Magnetization steps of spins 1 on a 15-site fragment of the simple cubic lattice

All 15 sites have spin s = 1. H = Σ J Sᵢ·Sⱼ over 24 bonds:
J = 1 on 1–2, 1–3, 1–5, 2–4, 2–6, 3–4, 3–8, 4–9, 5–6, 5–8, 6–9, 7–8, 7–10, 7–12, 8–9, 8–11, 8–13, 10–11, 10–14, 11–15, 12–13, 12–14, 13–15, 14–15
Bound the lowest energy E(S) of each total spin. With M the total Sᶻ, which M are provably the ground state's in H − hM?

Bounds on E(S) are rounded outwards (lower ones down, upper ones up), and the largest ε is rounded up. Gaps, steps and percentages come from the printed numbers.

The polarized state has E(15) = 24×1 = 24. A magnon Σ uᵢS⁻ᵢ lowers this by ε if εuᵢ = Σⱼ J sⱼ(uᵢ − uⱼ). Here Σⱼ J sⱼ is 3 on {1…7,9…15} and 6 on {8}, which leads to ε(ε − 2)⁴(ε − 3)(ε − 4)⁴(ε − 5)(ε² − 6ε + 2)(ε² − 10ε + 18) = 0. The largest ε is the top root of ε² − 10ε + 18, just under 7.6458. With each spin split into 2s spins 1/2, magnons are bosons whose hard cores and SᶻSᶻ repulsion (J > 0) only raise the energy, so E(15 − k) ≥ 24 − 7.6458k, and ε is the saturation field.

For S = 4, split H − 2M into solvable pieces and their symmetry images, whose minima add up to a lower bound. S(A) sums the spins on the sites A, and a ⊗ b → c gives the sizes of two spins and of their sum. M′ is a piece's own M:
  (1/6) S₁·S(3,5) − (1/3)M′ is least at 1 ⊗ 2 → 1: (1/6)×(−3) − (1/3)×1 = −5/6; likewise S₄·S(3,9), S₆·S(5,9), S₁₀·S(7,11), S₁₂·S(7,13) and S₁₅·S(11,13)
  (1/3) S₈·S(3,5,7,9,11,13) is least at 1 ⊗ 6 → 5: (1/3)×(−7) = −7/3
  (1/2) S(1,4)·S(2,3) − (2/3)M′ is least at 2 ⊗ 2 → 1: (1/2)×(−5) − (2/3)×1 = −19/6 [6 images]
  (1/3) S(1,8)·S(3,5) − (1/3)M′ is least at 2 ⊗ 2 → 0: (1/3)×(−6) − (1/3)×0 = −2 [6 images]
Bonds in several pieces get their full J: 2×1/2 = 1 on 1–2; 1/2 + 1/3 + 1/6 = 1 on 1–3; 3×1/3 = 1 on 3–8 (and bonds equivalent by symmetry). The pieces' fields total 2×2/3 + 2×1/3 = 2 on 1, 4, 6, 10, 12, 15; 3×2/3 = 2 on 2, 14; 2/3 + 4×1/3 = 2 on 3, 5, 7, 9, 11, 13; 6×1/3 = 2 on 8. The sum is −6×5/6 − 7/3 − 6×19/6 − 6×2 = −115/3, so at M = S, E(S) ≥ −115/3 + 2S.

A moment bound minimizes ⟨H⟩ requiring only ⟨O†O⟩ ≥ 0 for spin polynomials O of a given degree (at degree 3, scalars and vectors on connected sites), and that S² acts as S(S+1) in the moments used. From degree 2 it also uses two facts about a sector's lowest state: ⟨[H, Sᵢ·Sⱼ×Sₖ]⟩ = 0, and ⟨[O, [H, O]]⟩ ≥ 0 for O = Σ c Sᵢ·Sⱼ. At S = 4 the sizes are 15 (<0.1 s), 341 (0.3 s) and 1037 (1 s) moments. Certified bounds on E(S), with the pieces retuned for each S:
S | multiplets | magnons ≥ | pieces ≥ | degree 1 ≥ | degree 2 ≥ | degree 3 ≥ | trial ≤
14 | 14 | 16.354 | 16.285 | −5.708 | 16.274 | 16.354 | 16.355
13 | 105 | 8.708 | 9.111 | −11.510 | 9.581 | 9.792 | 9.811
12 | 545 | 1.062 | 3.000 | −16.863 | 3.742 | 4.066 | 4.147
11 | 2170 | −6.584 | −3.000 | −21.776 | −1.548 | −1.223 | −1.111
10 | 6993 | −14.229 | −9.000 | −26.258 | −6.356 | −6.022 | −5.875
9 | 18,837 | −21.875 | −13.750 | −30.316 | −10.706 | −10.373 | −10.222
8 | 43,290 | −29.521 | −18.250 | −33.955 | −14.612 | −14.289 | −14.126
7 | 85,995 | −37.167 | −21.500 | −37.180 | −18.081 | −17.778 | −17.616
6 | 148,785 | −44.813 | −24.500 | −39.995 | −21.120 | −20.846 | −20.680
5 | 224,796 | −52.458 | −27.500 | −42.402 | −23.731 | −23.492 | −23.332
4 | 295,659 | −60.104 | −30.334 | −44.404 | −25.917 | −25.716 | −25.562
3 | 334,425 | −67.750 | −31.000 | −46.004 | −27.674 | −27.511 | −27.375
2 | 315,420 | −75.396 | −31.000 | −47.202 | −28.996 | −28.866 | −28.759
1 | 227,475 | −83.042 | −31.000 | −48.001 | −29.830 | −29.741 | −29.719
0 | 83,097 | −90.687 | −31.000 | −45.084 | −28.612 | −28.455 | −28.401

Relative to the spectrum's width, about 24 + 29.719 = 53.719, the worst gaps to the trial energies are 116% for magnons (at S = 0), 8.9% for pieces (at S = 4), 41% for degree 1 (at S = 14), 0.90% for degree 2 (at S = 8) and 0.31% for degree 3 (at S = 6).

M = S is lowest wherever its trial energy − hS is below the lower bound − hS′ of every other spin S′. That proves these steps below saturation:
  M = 1 between h = 0 and −28.866 + 29.719 = 0.853
  M = 2 between h = −28.759 + 29.741 = 0.982 and −27.511 + 28.759 = 1.248
  M = 3 between h = −27.375 + 28.866 = 1.491 and −25.716 + 27.375 = 1.659
  M = 4 between h = −25.562 + 27.511 = 1.949 and −23.492 + 25.562 = 2.07
  M = 5 between h = −23.332 + 25.716 = 2.384 and −20.846 + 23.332 = 2.486
  M = 6 between h = −20.68 + 23.492 = 2.812 and −17.778 + 20.68 = 2.902
  M = 7 between h = −17.616 + 20.846 = 3.23 and −14.289 + 17.616 = 3.327
  M = 8 between h = −14.126 + 17.778 = 3.652 and −10.373 + 14.126 = 3.753
  M = 9 between h = −10.222 + 14.289 = 4.067 and −6.022 + 10.222 = 4.2
  M = 10 between h = −5.875 + 10.373 = 4.498 and −1.223 + 5.875 = 4.652
  M = 11 between h = −1.111 + 6.022 = 4.911 and 4.066 + 1.111 = 5.177
  M = 12 between h = 4.147 + 1.223 = 5.37 and 9.792 − 4.147 = 5.645
  M = 13 between h = 9.811 − 4.066 = 5.745 and 16.354 − 9.811 = 6.543
  M = 14 between h = 16.355 − 9.792 = 6.563 and 24 − 16.355 = 7.645
The widest of these, at 14/15 of the full M, spans 14% of the saturation field. With the upper and lower bounds swapped, the same test shows that S = 0 is never lowest at any h ≥ 0. The graph is bipartite, so Lieb–Mattis gives S = 1 at h = 0 without any numerics.